Quantum bond vibrations in an acyclic C₁₄H₁₆ skeleton

In a Su–Schrieffer–Heeger model without Coulomb terms, 14 π electrons in all, each of spin ½, move on 14 carbon atoms, bonded along 1–2–3–4–5–6–7–8, 3–14, 5–10–11–12, 6–9, 10–13. The one-electron matrix h has −t on each of the 13 bonds, and each t is the coordinate of its own untruncated oscillator, with the potential (t − 1)²/κ and the quantum ω. In units of an unstrained bond's hopping, κ = 0.4 and ω = 0.1. Enclose the ground energy E, counted from the free oscillators' zero-point energy.

Bounds are rounded outwards (lower ones down, upper ones up), and both terms of a bond's energy are rounded so as to lower it. The tables' gaps come from the printed numbers.

At t = 1, det(x + h) = (x − 1)(x + 1)(x² − x − 1)(x² + x − 1)(x⁸ − 9x⁶ + 22x⁴ − 11x² + 1). The occupied Hückel levels are −2.259, −1.807, −1.618, −1.000, −0.716, −0.618, −0.342, which before rounding give −16.721. A Lewis structure that doubles 1–2, 3–14, 4–5, 6–9, 7–8, 10–13, 11–12, at t = 1.4, gives E ≤ −7·2.4 = −16.8.

At any geometry the electrons' energy is at least −tr|X|, with X = h − μ, and tr|X| ≤ tr(A + XA⁻¹X)/2 for every matrix A > 0. That is quadratic in the t's, so H lies above a set of softened harmonic oscillators. For μ = 0 and a diagonal A, each atom adds −A/2. A bond gains −ct², with c the mean of 1/A on its two atoms, and its ground energy is −c/(1 − κc) + (ω/2)(√(1 − κc) − 1).
A = 1.8, as in McClelland's bound, gives E ≥ −14·0.9 − 13(0.7143 + 0.006) = −21.9639. Better, take A = 1.3 on the six atoms with one bond, 1.8 on the four atoms with two bonds and 2.2 on the four atoms with three bonds:
three bonds of type 1–2: c = 155/234, 1 − κc = 86/117, energy −0.9012 − 0.0072
three bonds of type 1–3: c = 175/286, 1 − κc = 108/143, energy −0.8102 − 0.0066
five bonds of type 2–3: c = 50/99, 1 − κc = 79/99, energy −0.633 − 0.0054
two bonds of type 3–3: c = 5/11, 1 − κc = 9/11, energy −0.5556 − 0.0048
So E ≥ −(6·1.3 + 4·1.8 + 4·2.2)/2 − 3·0.9084 − 3·0.8168 − 5·0.6384 − 2·0.5604 = −21.3884.

From above, relaxing the bonds to t = 1 + κp, with p the bond order, moves the levels to −2.75, −2.23, −2.05, −1.36, −1.01, −0.90, −0.53, at an elastic cost of 2.477. From the unrounded levels, that determinant gives E ≤ −19.160, and mixing in states with one phonon and one electron–hole pair gives E ≤ −19.181 (30 ms). The unrounded levels' HOMO–LUMO gap goes from 0.684 to 1.052. The tables give upper minus lower bound relative to the upper bound's gain over Hückel, here 2.460. The choice A = |X|, with μ at the Fermi level, makes the inequality exact at one geometry. At the relaxed one its diagonal is 1.28, 1.69, 2.00, 1.52, 1.87, 1.98, 1.69, 1.28, 1.14, 1.98, 1.69, 1.28, 1.14, 1.11. The first two rows are worked above, and each later bound is a separate certificate with a full matrix A.
A | E ≥ | gap
a number | −21.9639 | 113%
by number of bonds | −21.3884 | 90%
|X| with every t ≈ 1.26 | −19.445 | 11%
|X| at the relaxed geometry | −19.275 | 3.8%
optimized (10 ms) | −19.274 | 3.8%

At the relaxed geometry the comparison potential touches the true one and is convex, so for classical nuclei that geometry is the global minimum (to 10⁻⁶ in energy). The optimized A leaves frequencies of 0.73, 0.76, 0.76, 0.79, 0.81, 0.81, 0.82, 0.86, 0.86, 0.87, 0.89, 0.90, 0.90 times ω. Against the determinant it loses 0.114, 0.73% of that in the potential's minimum and 99.27% in zero-point energy, while the phonon admixture gains 0.021. Uncertified:
bonds | Hückel p | relaxed t | mean t in the lower bound
1–2, 7–8, 11–12 | 0.91 | 1.37 | 1.37
2–3 | 0.40 | 1.14 | 1.14
3–4 | 0.46 | 1.17 | 1.17
3–14 | 0.79 | 1.33 | 1.33
4–5 | 0.74 | 1.31 | 1.31
5–6, 5–10 | 0.40 | 1.15 | 1.15
6–7, 10–11 | 0.41 | 1.14 | 1.15
6–9, 10–13 | 0.81 | 1.34 | 1.34

one change | range of relaxed t | E ≥, relaxed A | E ≥, optimized A | E ≤ | gap
ω = 0.03 | as above | −19.195 | −19.195 | −19.167 | 1.1%
ω = 0.3 | as above | −19.502 | −19.495 | −19.219 | 11%
ω = 0.5 | as above | −19.729 | −19.710 | −19.252 | 18%
ω = 1 | as above | −20.297 | −20.227 | −19.319 | 35%
κ = 0.1 | 1.04 to 1.09 | −17.357 | −17.357 | −17.330 | 4.4%
κ = 0.2 | 1.08 to 1.18 | −17.995 | −17.994 | −17.943 | 4.2%
κ = 0.3 | 1.11 to 1.28 | −18.634 | −18.633 | −18.560 | 4.0%
κ = 1.2 | 1.34 to 2.15 | −24.477 | −24.475 | −24.277 | 2.6%
κ = 1.5 | 1.40 to 2.44 | −26.460 | −26.458 | −26.234 | 2.4%